The spectral gap from a supersymmetric partner

(a) On the line let W = (1/2) tanh³x + 3 tanh x and H₋ = −d²/dx² + W² − W′. Bound the gap Δ above its ground state.
(b) As in (a), with W = 2 tanh³x + 3 tanh x.

Bounds are rounded outwards (lower ones down, upper ones up). Percentages come from the rounded numbers as printed.

(a) With Q = d/dx + W, H₋ = Q†Q annihilates the normalizable exp(−∫W). QQ† has the same spectrum without that zero, so Δ is the lowest level of H = QQ† = −d²/dx² + V, with V = W² + W′. Put t = tanh x ∈ (−1, 1), so that t′ = 1 − t² and V = t⁶/4 + 3t⁴/2 + 15t²/2 + 3, which tends to 49/4 on the left and 49/4 on the right.

The Bakry–Émery bound Δ ≥ inf 2W′ says nothing, as 2W′ = −3t⁴ − 3t² + 6 gets down to 0.

For real w(x), integrating ‖ψ′ + wψ‖² by parts gives H = A†A + U, with A = d/dx + w and U = V + w′ − w². As A†A ≥ 0, Δ ≥ inf U, and a number lies under U if the difference can be written with no negative term.

With w = at, U = t⁶/4 + 3t⁴/2 + (−a² − a + 15/2)t² + a + 3, and inf U is largest near a = 2.38. For w = 12t/5,
  w′ = 12/5 − 12t²/5 and w² = 144t²/25
  U = t⁶/4 + 3t⁴/2 − 33t²/50 + 27/5
  U − 213/40 = t⁶/4 + 3t⁴/2 − 33t²/50 + 3/40 = (363/250)(t² − 5/22)² + t⁶/4 + 6t⁴/125 ≥ 0
so Δ ≥ 213/40 = 5.325.

No orthogonality is needed for an upper bound on the partner. Take ψ = φ = (sech x)^(5/2), so that ψ′/φ = −5t/2. Averaging over the normalized φ², (n + 5)⟨tⁿ⁺¹⟩ = n⟨tⁿ⁻¹⟩, so ⟨t²⟩ = 1/6, ⟨t⁴⟩ = 1/16 and ⟨t⁶⟩ = 1/32. Then
  kinetic = ⟨25t²/4⟩ = 25/24
  potential = ⟨t⁶/4 + 3t⁴/2 + 15t²/2 + 3⟩ = 1/128 + 3/32 + 5/4 + 3 = 557/128
and Δ ≤ 25/24 + 557/128 = 2071/384 < 5.3933.

So 5.3250 ≤ Δ ≤ 5.3933, a gap of 1.3% of Δ itself. Numerically (uncertified) Δ ≈ 5.39273. On the same scale the lower bound misses it by 1.3%, and the upper by 0.011%.

(b) Put t = tanh x ∈ (−1, 1), so that t′ = 1 − t² and V = 4t⁶ + 6t⁴ + 12t² + 3, which tends to 25 on the left and 25 on the right.

The Bakry–Émery bound Δ ≥ inf 2W′ says nothing, as 2W′ = −12t⁴ + 6t² + 6 gets down to 0.

With w = at, U = 4t⁶ + 6t⁴ + (−a² − a + 12)t² + a + 3, and inf U is largest near a = 3.25. For w = 10t/3,
  w′ = 10/3 − 10t²/3 and w² = 100t²/9
  U = 4t⁶ + 6t⁴ − 22t²/9 + 19/3
  U − 61/10 = 4t⁶ + 6t⁴ − 22t²/9 + 7/30 = (t² − 1/6)²(4t² + 127/18) + (5/18)(t² − 11/30)² ≥ 0
so Δ ≥ 61/10 = 6.1.

With w = bt³ + at, U = (4 − b²)t⁶ + (−2ab − 3b + 6)t⁴ + (−a² − a + 3b + 12)t² + a + 3, and inf U is largest near a = 3.30 and b = 0.830. For w = 4t³/5 + 33t/10,
  w′ = −12t⁴/5 − 9t²/10 + 33/10 and w² = 16t⁶/25 + 132t⁴/25 + 1089t²/100
  U = 84t⁶/25 − 42t⁴/25 + 21t²/100 + 63/10
  U − 63/10 = 84t⁶/25 − 42t⁴/25 + 21t²/100 = (84/25)t²(t² − 1/4)² ≥ 0
so Δ ≥ 63/10 = 6.3.

Take ψ = φ = (sech x)^(7/2), so that ψ′/φ = −7t/2. Averaging over the normalized φ², (n + 7)⟨tⁿ⁺¹⟩ = n⟨tⁿ⁻¹⟩, so ⟨t²⟩ = 1/8, ⟨t⁴⟩ = 3/80 and ⟨t⁶⟩ = 1/64. Then
  kinetic = ⟨49t²/4⟩ = 49/32
  potential = ⟨4t⁶ + 6t⁴ + 12t² + 3⟩ = 1/16 + 9/40 + 3/2 + 3 = 383/80
and Δ ≤ 49/32 + 383/80 = 1011/160 < 6.3188.

So 6.3000 ≤ Δ ≤ 6.3188, a gap of 0.30% of Δ itself. Numerically (uncertified) Δ ≈ 6.31409. On the same scale the lower bounds 6.1000 and 6.3000 miss it by 3.4% and 0.22%, and the upper by 0.075%.